A lower bound worked in full for 2-pyrone (C₅H₄O₂) with C1–O1 at 1.7 Å, (4e, 4o)

The model geometry is planar Cs, with these bond lengths in Å: C1–O1 1.20; C1–C2 1.45; C1–O2 1.39; C2–C3 1.35; C3–C4 1.42; C4–C5 1.35; C5–O2 1.33; C2–H1 1.08; C3–H2 1.08; C4–H3 1.08; C5–H4 1.08. Angles: C4–C3–C2 120°, C1–C2–C3 121°, C5–C4–C3 118°, O1–C1–C2 126°, H2–C3–C2 121°, H1–C2–C3 123°, H3–C4–C3 121°, H4–C5–C4 124°. From there C1–O1 is set to 1.7 Å, the pieces moving rigidly. H is the Coulomb Hamiltonian of 4 electrons in the 4 natural orbitals of a ¹A′ CASSCF/6-31G solution, with 23 inner orbitals (20 a′, 3 a″) kept full.

Orbitals (Cs labels; main atomic weights):
1 (a′): σ(C1–O1); O1 2p 53%, C1 2p 31%
2 (a″): π(C1–O1); O1 2p 73%, C1 2p 24%
3 (a″): π*(C1–O1, C1–O2); C1 2p 53%, O1 2p 26%
4 (a′): σ*(C1–O1); O1 2p 46%, C1 2p 28%

With E_pq = Σ_σ a†_pσ a_qσ, and leaving out the constant energy of the nuclei and inner orbitals, H = Σ h_pq E_pq + ½ Σ (pq|rs)(E_pq E_rs − δ_qr E_ps). The integrals below, rounded to whole millihartrees (mEh), define this finite model, whose lower bounds say nothing about the continuum. Those not related to them by permutation symmetry are zero.
h₁₁ = −2083, h₂₂ = −1885, h₃₃ = −1475, h₄₄ = −1731, h₁₄ = −225, h₂₃ = −348
(11|11) = 580, (22|22) = 545, (33|33) = 450, (44|44) = 658, (11|22) = 496, (11|33) = 450, (11|44) = 602, (22|33) = 449, (22|44) = 532, (33|44) = 486
(12|12) = 28, (13|13) = 23, (14|14) = 209, (23|23) = 174, (24|24) = 25, (34|34) = 33
(11|14) = 33, (11|23) = 77, (12|13) = −5, (12|24) = 5, (12|34) = 26, (13|24) = 20, (13|34) = −12, (14|22) = 106, (14|23) = 155, (14|33) = 4, (14|44) = 62, (22|23) = 156, (23|33) = 41, (23|44) = 101, (24|34) = 1

Enclose its lowest singlet energy E by a trial state and a certificate short enough to check.

Energy bounds are rounded outwards (lower ones down, upper ones up), and floors on eigenvalues and the certificate's constant are rounded down. Gaps come from the printed energies.

The determinant Φ with occupations |2200⟩ has E₀ = 2h₁₁ + 2h₂₂ + (11|11) + (22|22) + 4(11|22) − 2(12|12) = −4883. These orthogonal functions have its spin:
E₃₂E₄₁Φ, with squared norm 4 and coupling to Φ −2(13|24) + 4(14|23) = 580
E₄₁²Φ/2, with coupling to Φ (14|14) = 209, lies −2h₁₁ + 2h₄₄ − (11|11) + (44|44) − 4(11|22) + 4(22|44) + 2(12|12) − 2(24|24) = 932 above it
E₃₂²Φ/2, with coupling to Φ (23|23) = 174
E₃₁²E₄₂²Φ/4, with coupling to Φ 0
On Φ and these, H − E₀ has the lower triangle [0; 580, 4210; 209, 568, 932; 174, 568, 0, 551; 0, 580, 174, 209, 1457]. The coefficients 1, −0.09, −0.16, −0.21, 0.08 give E ≤ −4883 − 134.7759/1.1085 ≤ −5004.58. Full CI, which is numerically exact, gives E ≤ −5014.452, so the correlation energy E₀ − E is 131.452 mEh.

On 4 electrons, H is a sum over pairs of K = (h + h′)/3 + v, where h and h′ act on the pair's two electrons and v is their repulsion. A singlet has on average 3 singlet and 3 triplet pairs. Each costs at least K's lowest eigenvalue for its spin (the D condition). The normalized pair 11 has 2×(−2083)/3 + 580 = −808.7, and 12 has (−2083 − 1885)/3 + 496 ± 28. Here are K's blocks, as rounded lower triangles, each with a floor on its eigenvalues that was proved by exact elimination.
Singlet 11, 14, 22, 23, 33, 44: [−808.7; −59.4, −460.3; 28.0, 7.1, −711.7; −7.1, 46.0, 56.6, −497.0; 23.0, −17.0, 174.0, −106.1, −533.3; 209.0, −18.4, 25.0, 1.4, 33.0, −496.0] ≥ −919.6
Singlet 12, 13, 24, 34: [−798.7; −44.0, −713.0; 36.0, 181.0, −648.3; 175.0, −83.0, −14.0, −549.7] ≥ −909.9
Triplet 12, 13, 24, 34: [−854.7; −34.0, −759.0; −26.0, −129.0, −698.3; −135.0, 59.0, −16.0, −615.7] ≥ −926.4
Triplet 14, 23: [−878.3; 6.0, −845.0] ≥ −879.4
So E ≥ −3×919.6 − 3×926.4 = −5538.0, a gap of 398% of the correlation energy.

Holes give the Q condition. The full shell has the Fock elements F₁₁ = −2083 + 580 + 2×496 − 28 + 2×450 − 23 + 2×602 − 209 = 1333, F₂₂ = −1885 + 545 + 2×496 − 28 + 2×449 − 174 + 2×532 − 25 = 1387, F₃₃ = −1475 + 450 + 2×450 − 23 + 2×449 − 174 + 2×486 − 33 = 1515, F₄₄ = −1731 + 658 + 2×602 − 209 + 2×532 − 25 + 2×486 − 33 = 1900, F₁₄ = 97 and F₂₃ = 209, and the energy tr(h + F) = −1039. Its 4 holes have −F for h and the same repulsion, and form 3 singlet and 3 triplet pairs.
Singlet 11, 14, 22, 23, 33, 44: [−308.7; 0.9, −266.7; 28.0, 7.1, −379.7; −7.1, 46.0, 122.1, −344.3; 23.0, −17.0, 174.0, −40.5, −560.0; 209.0, 42.0, 25.0, 1.4, 33.0, −608.7] ≥ −724.3
Singlet 12, 13, 24, 34: [−382.7; 2.3, −476.3; 78.7, 181.0, −538.7; 175.0, −40.3, 32.3, −619.3] ≥ −727.3
Triplet 12, 13, 24, 34: [−438.7; 12.3, −522.3; −68.7, −129.0, −588.7; −135.0, 16.3, 30.3, −685.3] ≥ −748.4
Triplet 14, 23: [−684.7; 6.0, −692.3] ≥ −695.7
So E ≥ −1039 − 3×727.3 − 3×748.4 = −5466.1, a gap of 344%.

Subtracting squares first does better. Let γ_pq = ⟨E_pq⟩ and Γ_pq,rs = Σ_στ ⟨a†_pσ a†_qτ a_sτ a_rσ⟩ = Γ_qp,sr = Γ_rs,pq in a real state, so that ⟨H⟩ = Σ h_pq γ_pq + ½ Σ (pr|qs) Γ_pq,rs. ‖B‖² is ⟨B†B⟩ summed over any spin components, P†_pq = a†_p↑a†_q↓ + a†_q↑a†_p↓ (one term if p = q), and σ_pq = a†_p σ a_q with Pauli's matrices.
s₁ = ‖E₁₄ + 0.88E₂₃ + 0.47E₃₂ + 0.35E₄₁‖² = 0.1225γ₁₁ + 0.2209γ₂₂ + 0.7744γ₃₃ + γ₄₄ + 1.1225Γ₁₄,₄₁ + 0.9953Γ₂₃,₃₂ + 0.7Γ₁₁,₄₄ + 1.556Γ₁₂,₄₃ + 2.089Γ₁₃,₄₂ + 0.8272Γ₂₂,₃₃
s₂ = ‖σ₁₁ + 0.72σ₄₄ + 0.63σ₁₄ − 0.12σ₄₁‖² = 3.0432γ₁₁ + 2.7459γ₄₄ + 3.2616γ₁₄ − 3Γ₁₁,₁₁ − 2.2626Γ₁₄,₁₄ − 3.2913Γ₁₄,₄₁ − 1.5552Γ₄₄,₄₄ − 3.06Γ₁₁,₁₄ + 0.4536Γ₁₁,₄₄ − 2.2032Γ₁₄,₄₄
s₃ = ‖P†₂₂ + 0.54P†₂₃ + 0.22P†₃₃‖² = 1.6316 − 1.2916γ₂₂ − 0.34γ₃₃ − 1.3176γ₂₃ + 0.5Γ₂₂,₂₂ + 0.2916Γ₂₃,₂₃ + 0.2916Γ₂₃,₃₂ + 0.0242Γ₃₃,₃₃ + 1.08Γ₂₂,₂₃ + 0.22Γ₂₂,₃₃ + 0.2376Γ₂₃,₃₃
s₄ = ‖P†₁₁ + 0.21P†₄₄ + 0.2P†₂₂ + 0.08P†₃₃‖² = 1.0905 − γ₁₁ − 0.04γ₂₂ − 0.0064γ₃₃ − 0.0441γ₄₄ + 0.5Γ₁₁,₁₁ + 0.02Γ₂₂,₂₂ + 0.0032Γ₃₃,₃₃ + 0.02205Γ₄₄,₄₄ + 0.2Γ₁₁,₂₂ + 0.08Γ₁₁,₃₃ + 0.21Γ₁₁,₄₄ + 0.016Γ₂₂,₃₃ + 0.042Γ₂₂,₄₄ + 0.0168Γ₃₃,₄₄
s₅ = ‖E₁₄ − 0.31E₃₃ + 0.24E₃₂ + 0.18E₄₁‖² = 0.0324γ₁₁ + 0.0576γ₂₂ + 0.0961γ₃₃ + γ₄₄ − 0.1488γ₂₃ + 1.0324Γ₁₄,₄₁ + 0.0576Γ₂₃,₃₂ + 0.0961Γ₃₃,₃₃ + 0.36Γ₁₁,₄₄ + 0.48Γ₁₂,₄₃ + 0.0864Γ₁₃,₄₂ − 0.7316Γ₁₃,₄₃ − 0.1488Γ₂₃,₃₃
s₆ = ‖E₁₄ + 0.66E₂₂ − 0.55E₁₁ + 0.26E₄₁‖² = 0.3701γ₁₁ + 0.4356γ₂₂ + γ₄₄ − 1.1γ₁₄ + 0.3025Γ₁₁,₁₁ − 0.726Γ₁₂,₁₂ + 1.0676Γ₁₄,₄₁ + 0.4356Γ₂₂,₂₂ − 1.386Γ₁₁,₁₄ + 0.52Γ₁₁,₄₄ + 1.6632Γ₁₂,₄₂
s₇ = ‖P†₁₂ + 0.29P†₃₄ + 0.11P†₂₄‖² = 2.1924 − γ₁₁ − 1.0121γ₂₂ − 0.0841γ₃₃ − 0.0962γ₄₄ − 0.22γ₁₄ − 0.0638γ₂₃ + Γ₁₂,₁₂ + Γ₁₂,₂₁ + 0.0121Γ₂₄,₂₄ + 0.0121Γ₂₄,₄₂ + 0.0841Γ₃₄,₃₄ + 0.0841Γ₃₄,₄₃ + 0.22Γ₁₂,₂₄ + 0.58Γ₁₂,₃₄ + 0.22Γ₁₂,₄₂ + 0.58Γ₁₂,₄₃ + 0.0638Γ₂₄,₃₄ + 0.0638Γ₂₄,₄₃

In ⟨H⟩ − 126s₁ − 22.3s₂ − 130.3s₃ − 113s₄ − 143s₅ − 20s₆ − 24.9s₇, these coefficients change:
constant: −1.6316×130.3 − 1.0905×113 − 2.1924×24.9 ≥ −390.42
γ₁₁: −2083 − 0.1225×126 − 3.0432×22.3 + 113 − 0.0324×143 − 0.3701×20 + 24.9 ≈ −2040.43
γ₂₂: −1885 − 0.2209×126 + 1.2916×130.3 + 0.04×113 − 0.0576×143 − 0.4356×20 + 1.0121×24.9 ≈ −1731.77
γ₃₃: −1475 − 0.7744×126 + 0.34×130.3 + 0.0064×113 − 0.0961×143 + 0.0841×24.9 ≈ −1539.2
γ₄₄: −1731 − 126 − 2.7459×22.3 + 0.0441×113 − 143 − 20 + 0.0962×24.9 ≈ −2073.85
γ₁₄: −450 − 3.2616×22.3 + 1.1×20 + 0.22×24.9 ≈ −495.26
γ₂₃: −696 + 1.3176×130.3 + 0.1488×143 + 0.0638×24.9 ≈ −501.45
Γ₁₁,₁₁: 290 + 3×22.3 − 0.5×113 − 0.3025×20 = 294.35
Γ₁₂,₁₂: 496 + 0.726×20 − 24.9 = 485.62
Γ₁₂,₂₁: 28 − 24.9 = 3.1
Γ₁₄,₁₄: 602 + 2.2626×22.3 ≈ 652.46
Γ₁₄,₄₁: 209 − 1.1225×126 + 3.2913×22.3 − 1.0324×143 − 1.0676×20 ≈ −28.02
Γ₂₂,₂₂: 272.5 − 0.5×130.3 − 0.02×113 − 0.4356×20 ≈ 196.38
Γ₂₃,₂₃: 449 − 0.2916×130.3 ≈ 411
Γ₂₃,₃₂: 174 − 0.9953×126 − 0.2916×130.3 − 0.0576×143 ≈ 2.36
Γ₂₄,₂₄: 532 − 0.0121×24.9 ≈ 531.7
Γ₂₄,₄₂: 25 − 0.0121×24.9 ≈ 24.7
Γ₃₃,₃₃: 225 − 0.0242×130.3 − 0.0032×113 − 0.0961×143 ≈ 207.74
Γ₃₄,₃₄: 486 − 0.0841×24.9 ≈ 483.91
Γ₃₄,₄₃: 33 − 0.0841×24.9 ≈ 30.91
Γ₄₄,₄₄: 329 + 1.5552×22.3 − 0.02205×113 ≈ 361.19
Γ₁₁,₁₄: 66 + 3.06×22.3 + 1.386×20 ≈ 161.96
Γ₁₁,₂₂: 28 − 0.2×113 = 5.4
Γ₁₁,₃₃: 23 − 0.08×113 = 13.96
Γ₁₁,₄₄: 209 − 0.7×126 − 0.4536×22.3 − 0.21×113 − 0.36×143 − 0.52×20 ≈ 25.07
Γ₁₂,₂₄: 10 − 0.22×24.9 ≈ 4.52
Γ₁₂,₃₄: 40 − 0.58×24.9 ≈ 25.56
Γ₁₂,₄₂: 212 − 1.6632×20 − 0.22×24.9 ≈ 173.26
Γ₁₂,₄₃: 310 − 1.556×126 − 0.48×143 − 0.58×24.9 ≈ 30.86
Γ₁₃,₄₂: 310 − 2.089×126 − 0.0864×143 ≈ 34.43
Γ₁₃,₄₃: 8 + 0.7316×143 ≈ 112.62
Γ₁₄,₄₄: 124 + 2.2032×22.3 ≈ 173.13
Γ₂₂,₂₃: 312 − 1.08×130.3 ≈ 171.28
Γ₂₂,₃₃: 174 − 0.8272×126 − 0.22×130.3 − 0.016×113 ≈ 39.3
Γ₂₂,₄₄: 25 − 0.042×113 ≈ 20.25
Γ₂₃,₃₃: 82 − 0.2376×130.3 + 0.1488×143 ≈ 72.32
Γ₂₄,₃₄: 202 − 0.0638×24.9 ≈ 200.41
Γ₂₄,₄₃: 2 − 0.0638×24.9 ≈ 0.41
Γ₃₃,₄₄: 33 − 0.0168×113 ≈ 31.1
Sharing each, unrounded, among its equal moments gives new integrals, and a new K.
Singlet 11, 14, 22, 23, 33, 44: [−771.59; −2.21, −747.00; 5.40, 7.07, −761.75; −7.07, 46.00, 2.92, −676.96; 13.96, −16.97, 39.30, −67.06, −610.65; 25.07, 5.69, 20.25, 1.41, 31.10, −660.19] ≥ −777.82
Singlet 12, 13, 24, 34: [−768.68; −11.57, −720.21; 6.35, 43.22, −712.14; 28.21, −38.23, 16.84, −689.54] ≥ −777.81
Triplet 12, 13, 24, 34: [−774.88; −1.57, −766.21; −1.83, 8.78, −761.54; −2.65, 14.23, 16.43, −751.35] ≥ −775.19
Triplet 14, 23: [−690.95; 6.00, −681.68] ≥ −693.90
So E ≥ −390.42 − 3×777.82 − 3×775.19 = −5049.45, a gap of 27%, and with the short trial state −5049.45 ≤ E ≤ −5004.58.

What each square buys, with the weights optimized afresh each time:
square | E ≥ with those up to it | E ≥ with all but it
s₁ | −5294 | −5387
s₂ | −5247 | −5164.6
s₃ | −5154.5 | −5170.7
s₄ | −5129.8 | −5091.4
s₅ | −5099.6 | −5116.7
s₆ | −5079.6 | −5090.6
s₇ | −5049.3 | −5079.6

A semidefinite program over all squares of aa, a†a† and a†a (DQG) certifies −5021.89 (a gap of 5.7%, in 0.07 s). Adding T1 and T2′, the sums of two squares of cubic operators whose three-electron terms cancel, gives −5016.041 (a gap of 1.2%, in 0.2 s).